Concavity in a coupling for the Ising model in a tilted field on a star with three arms

The bonds ⟨ij⟩ are 1–2, 1–3, 1–4. With Pauli matrices, H = Σ J ZᵢZⱼ − Σ h Xᵢ − Σ b Zᵢ. Bound the lowest eigenvalue E(h) over the whole range given, and at its midpoint the ground-state mean O of dH/dh, which is −Σ Xᵢ.
  (a) J = −1; b = 2; 3 ≤ h ≤ 5
  (b) J = 1; b = 1; 2 ≤ h ≤ 6
  (c) J = 1; b = 1; 2 ≤ h ≤ 4

Bounds are rounded outwards (lower ones down, upper ones up). Percentages come from the rounded numbers as printed.

(a) No off-diagonal element is positive, so by Perron–Frobenius some ground state is nonnegative and has every symmetry. Up to the site permutations (2 3 4) and (2 3), the amplitudes (with their weights) are ψ₁ on ↑↑↑↑ (1), ψ₂ on ↓↑↑↑ (1), ψ₃ on ↑↓↑↑ (3), ψ₄ on ↓↓↑↑ (3), ψ₅ on ↑↓↓↑ (3), ψ₆ on ↓↓↓↑ (3), ψ₇ on ↑↓↓↓ (1), ψ₈ on ↓↓↓↓ (1). The weight w counts the configurations that share an amplitude. H is symmetric for the squared norm Σ wψ², and ⟨H⟩ = Σ wψ(Hψ)/Σ wψ². On the amplitudes, H acts as
  (Hψ)₁ = −11ψ₁ − hψ₂ − 3hψ₃
  (Hψ)₂ = −hψ₁ − ψ₂ − 3hψ₄
  (Hψ)₃ = −hψ₁ − 5ψ₃ − hψ₄ − 2hψ₅
  (Hψ)₄ = −hψ₂ − hψ₃ + ψ₄ − 2hψ₆
  (Hψ)₅ = −2hψ₃ + ψ₅ − hψ₆ − hψ₇
  (Hψ)₆ = −2hψ₄ − hψ₅ + 3ψ₆ − hψ₈
  (Hψ)₇ = −3hψ₅ + 7ψ₇ − hψ₈
  (Hψ)₈ = −3hψ₆ − hψ₇ + 5ψ₈

For any positive ψ, the lowest level is a weighted average of the entry-by-entry ratios Hψ/ψ, as the overlap of ψ with that nonnegative ground state shows. So the least ratio is a lower bound (Barta). Barta's bound at the two ends:
  at h = 3, ψ = (58, 18, 25, 10, 11, 6, 5, 4) gives Hψ = (−917, −282, −395, −155, −172, −87, −76, −49) and E ≥ −917/58 ≥ −15.82
  at h = 5, ψ = (59, 28, 35, 20, 21, 15, 13, 11) gives Hψ = (−1314, −623, −780, −445, −469, −315, −279, −235) and E ≥ −67/3 ≥ −22.34
A minimum of linear functions is concave, so in between E lies above the chord through these bounds: E ≥ −6.04 − 3.26h.

The trial state (12, 5, 6, 3, 3, 2, 2, 1) gives
  E ≤ [−1584 − 25 − 540 + 27 + 27 + 36 + 28 + 5 + (−276 − 105 − 378 − 135 − 144 − 60 − 20 − 8)h]/(144 + 25 + 108 + 27 + 27 + 12 + 4 + 1) = (−2026 − 1126h)/348,
so −19.080 ≤ E(4) ≤ −18.76. The midpoint's ground state is a trial state at both ends, so E(midpoint ± s) ≤ E(midpoint) ± sO. Thus (−22.34 + 18.76) ≤ O ≤ (−18.76 + 15.82), or −3.580 ≤ O ≤ −2.940. Numerically (uncertified) E(4) ≈ −18.799 and O ≈ −3.250, so the range is 20% of |O|.

(b) Now
  (Hψ)₁ = −ψ₁ − hψ₂ − 3hψ₃
  (Hψ)₂ = −hψ₁ − 5ψ₂ − 3hψ₄
  (Hψ)₃ = −hψ₁ − ψ₃ − hψ₄ − 2hψ₅
  (Hψ)₄ = −hψ₂ − hψ₃ − ψ₄ − 2hψ₆
  (Hψ)₅ = −2hψ₃ − ψ₅ − hψ₆ − hψ₇
  (Hψ)₆ = −2hψ₄ − hψ₅ + 3ψ₆ − hψ₈
  (Hψ)₇ = −3hψ₅ − ψ₇ − hψ₈
  (Hψ)₈ = −3hψ₆ − hψ₇ + 7ψ₈

Barta's bound at the two ends:
  at h = 2, ψ = (35, 60, 27, 29, 22, 15, 19, 8) gives Hψ = (−317, −544, −243, −263, −198, −131, −167, −72) and E ≥ −263/29 ≥ −9.07
  at h = 6, ψ = (50, 56, 46, 44, 43, 35, 41, 28) gives Hψ = (−1214, −1372, −1126, −1076, −1051, −849, −983, −680) and E ≥ −49/2 = −24.5
The chord gives E ≥ −1.355 − 3.8575h.

The trial state (11, 14, 10, 10, 9, 7, 8, 5) gives
  E ≤ [−121 − 980 − 300 − 300 − 243 + 441 − 64 + 175 + (−484 − 574 − 1170 − 1140 − 945 − 714 − 256 − 145)h]/(121 + 196 + 300 + 300 + 243 + 147 + 64 + 25) = (−1392 − 5428h)/1396,
so −16.785 ≤ E(4) ≤ −16.55. The ends then give (−24.5 + 16.55)/2 ≤ O ≤ (−16.55 + 9.07)/2, or −3.975 ≤ O ≤ −3.740. Numerically E(4) ≈ −16.555 and O ≈ −3.882, so the range is 6.1% of |O|.

(c) Now
  (Hψ)₁ = −ψ₁ − hψ₂ − 3hψ₃
  (Hψ)₂ = −hψ₁ − 5ψ₂ − 3hψ₄
  (Hψ)₃ = −hψ₁ − ψ₃ − hψ₄ − 2hψ₅
  (Hψ)₄ = −hψ₂ − hψ₃ − ψ₄ − 2hψ₆
  (Hψ)₅ = −2hψ₃ − ψ₅ − hψ₆ − hψ₇
  (Hψ)₆ = −2hψ₄ − hψ₅ + 3ψ₆ − hψ₈
  (Hψ)₇ = −3hψ₅ − ψ₇ − hψ₈
  (Hψ)₈ = −3hψ₆ − hψ₇ + 7ψ₈

Barta's bound at the two ends:
  at h = 2, ψ = (35, 60, 27, 29, 22, 15, 19, 8) gives Hψ = (−317, −544, −243, −263, −198, −131, −167, −72) and E ≥ −263/29 ≥ −9.07
  at h = 4, ψ = (43, 53, 38, 37, 34, 26, 31, 19) gives Hψ = (−711, −881, −630, −609, −566, −430, −515, −303) and E ≥ −283/17 ≥ −16.65
The chord gives E ≥ −1.49 − 3.79h.

The trial state (10, 13, 8, 8, 7, 5, 6, 3) gives
  E ≤ [−100 − 845 − 192 − 192 − 147 + 225 − 36 + 63 + (−370 − 442 − 768 − 744 − 567 − 390 − 144 − 63)h]/(100 + 169 + 192 + 192 + 147 + 75 + 36 + 9) = (−1224 − 3488h)/920,
so −12.860 ≤ E(3) ≤ −12.7. The ends then give (−16.65 + 12.7) ≤ O ≤ (−12.7 + 9.07), or −3.950 ≤ O ≤ −3.630. Numerically E(3) ≈ −12.709 and O ≈ −3.796, so the range is 8.4% of |O|.